Contact forces on a line: energy bounds for ABCD with masses 1 : 1 : 3 : 1

Particles on a continuous line, at zero total momentum, have H = Σpᵢ²/2mᵢ − Σgᵢⱼ δ(xᵢ − xⱼ), with ħ = 1, masses m_A = 1, m_B = 1, m_C = 3 and m_D = 1, and couplings g_AB = 4, g_AC = 3, g_AD = 1, g_BC = 2, g_BD = 3 and g_CD = 1. Bound the bottom E of the spectrum of ABCD, and test its stability.

Bounds given as decimals are rounded outwards (lower ones down, upper ones up), and decimal values of ε down. Percentages come from the printed numbers.

Pairs. If the kinetic energy is shared out as Σaᵢⱼpᵢⱼ², with pᵢⱼ conjugate to xᵢ − xⱼ, each attractive pair contributes at least −g²/4a. With μ the reduced mass, the naive a = 1/(6μ) drops the pairs' overall motion, and Hall and Post's a = (mᵢ + mⱼ)/(2μΣm) does not. Their optimized version also mixes spectators' momenta into each pᵢⱼ (particles are numbered alphabetically). Percentages are gaps to the best upper bound, relative to its size.
The attractive pairs AB, AC, AD, BC, BD and CD get a = (1/3, 2/9, 1/3, 2/9, 1/3, 2/9) and E ≥ −12 − 81/8 − 3/4 − 9/2 − 27/4 − 9/8 = −141/4 (99%), or a = (1/3, 4/9, 1/3, 4/9, 1/3, 4/9) and E ≥ −12 − 81/16 − 3/4 − 9/4 − 27/4 − 9/16 = −219/8 (54%). With p₁₂ = (p₁ − p₂)/2 + (1/34)p₃ − (1/17)p₄, p₁₃ = (p₁ − p₃)/2 − (1/14)p₂ − (1/7)p₄, p₁₄ = (p₁ − p₄)/2 + (4/27)p₂ + (1/6)p₃, p₂₃ = (p₂ − p₃)/2 − (1/10)p₁ − (1/15)p₄, p₂₄ = (p₂ − p₄)/2 + (1/5)p₁ + (4/25)p₃ and p₃₄ = (p₃ − p₄)/2 + (13/46)p₁ + (5/23)p₂, the shares can be a = (0.6657, 0.4351, 0.2046, 0.3172, 0.5748, 0.2050), rounded down, and E ≥ −20.69 (17%).

Orderings. Cut space into the orderings of the particles, and split each contact's g into shares y and y′ for the two orderings that meet there. In one ordering, give the particles numbers u that step up by y from left to right. Completing the squares |∂ᵢΨ + 2mᵢuᵢΨ|², with Σmu shifted to 0, absorbs those shares and leaves the energy ε = −2[Σmu² − (Σmu)²/Σm], so E ≥ min ε. One choice is y = g/2. Another is Barta's, 2mᵢuᵢ = −∂ᵢ ln ψ for ψ = exp(−Σκᵢⱼ|xᵢ − xⱼ|) with κ = μg, and then ε is ψ's local energy. Mirror images are counted together.
Here κ = 2 (AB), 9/4 (AC), 1/2 (AD), 3/2 (BC), 3/2 (BD) and 3/4 (CD).
ordering | ε for y = g/2 | 2mu from ψ | its ε
ABCD | −197/12 | −19/4, −1, 3, 11/4 | −273/16
ABDC | −317/12 | −19/4, −1, 5/4, 9/2 | −255/16
ACBD | −53/3 | −19/4, 0, 2, 11/4 | −273/16
ACDB | −38/3 | −19/4, 0, −1/4, 5 | −381/16
ADBC | −221/12 | −19/4, −7/4, 2, 9/2 | −291/16
ADCB | −53/12 | −19/4, −7/4, 3/2, 5 | −411/16
BACD | −91/4 | −5, −3/4, 3, 11/4 | −289/16
BADC | −55/4 | −5, −3/4, 5/4, 9/2 | −271/16
BCAD | −149/12 | −5, −3/2, 15/4, 11/4 | −379/16
BDAC | −62/3 | −5, 1/4, 1/4, 9/2 | −255/16
CABD | −137/3 | −9/2, −1/4, 2, 11/4 | −147/16
CBAD | −103/4 | −9/2, −2, 15/4, 11/4 | −259/16
Halving is limited by CABD, where u = (0, 3/2, 7/2, 5) and E ≥ −2[79/2 − 10²/6] = −137/3 (158%). Barta's choice is limited by ADCB, and gives E ≥ −411/16 (45%).

Best shares. Maximizing min ε, with y + y′ ≥ g at each contact, is a convex problem, whose solution is rounded here. The last column compares its multipliers with the orderings' probabilities in the best one-term trial state, each rounded so that they add up to 1.
ordering | y | ε | probability
ABCD | 2.059, 0.923, 0.859 | −17.88 | 0.106 / 0.106
ABDC | 1.864, 1.284, 0.141 | −17.88 | 0.060 / 0.062
ACBD | 2.115, 1.077, 0.77 | −17.88 | 0.116 / 0.120
ACDB | 1.952, 0.039, 2.23 | −17.88 | 0.090 / 0.075
ADBC | 1.237, 1.716, 0.183 | −17.88 | 0.056 / 0.057
ADCB | 1.282, 0.961, 1.817 | −17.88 | 0.072 / 0.061
BACD | 1.941, 1.071, 0.754 | −17.89 | 0.107 / 0.101
BADC | 2.136, 0.974, 0.246 | −17.88 | 0.058 / 0.060
BCAD | 1.748, 1.929, −0.282 | −17.87 | 0.107 / 0.094
BDAC | 2.368, 0.026, 1.048 | −17.88 | 0.065 / 0.068
CABD | 0.885, 1.492, 0.632 | −17.87 | 0.083 / 0.108
CBAD | 0.252, 2.508, −0.237 | −17.89 | 0.080 / 0.088
So E ≥ −17.89, and with six decimals in y, E ≥ −17.88 (0.90%, 0.1 s).

Upper bounds. The state exp(−Σ c × gap between neighbours) is continuous if each rate c depends only on the two groups that the gap separates, and an ordering then has weight Π1/c, as does its mirror image.
Barta's ψ has c = 19/4 (A|BCD), 5 (B|ACD), 9/2 (C|ABD), 11/4 (D|ABC), 23/4 (AB|CD), 19/4 (AC|BD) and 13/2 (AD|BC), and the weighted mean of its ε gives E ≤ −17.40. Rates (4.6, 4.8, 5.1, 3, 5.9, 5.2, 6.4) give −17.61, and a sum of six such terms gives −17.72 (6.7 s).

Result. The same method bounds the fragments, whose energies are the break-up thresholds. For the whole cluster, −17.88 ≤ E ≤ −17.72. The thresholds obey E(ABC) ≥ −11.82, E(ABD) ≥ −7.79, E(BD) + E(AC) ≥ −5.63 and E(BCD) ≥ −5.33, and the rest are no lower than the last, so ABCD is stable by at least 5.9.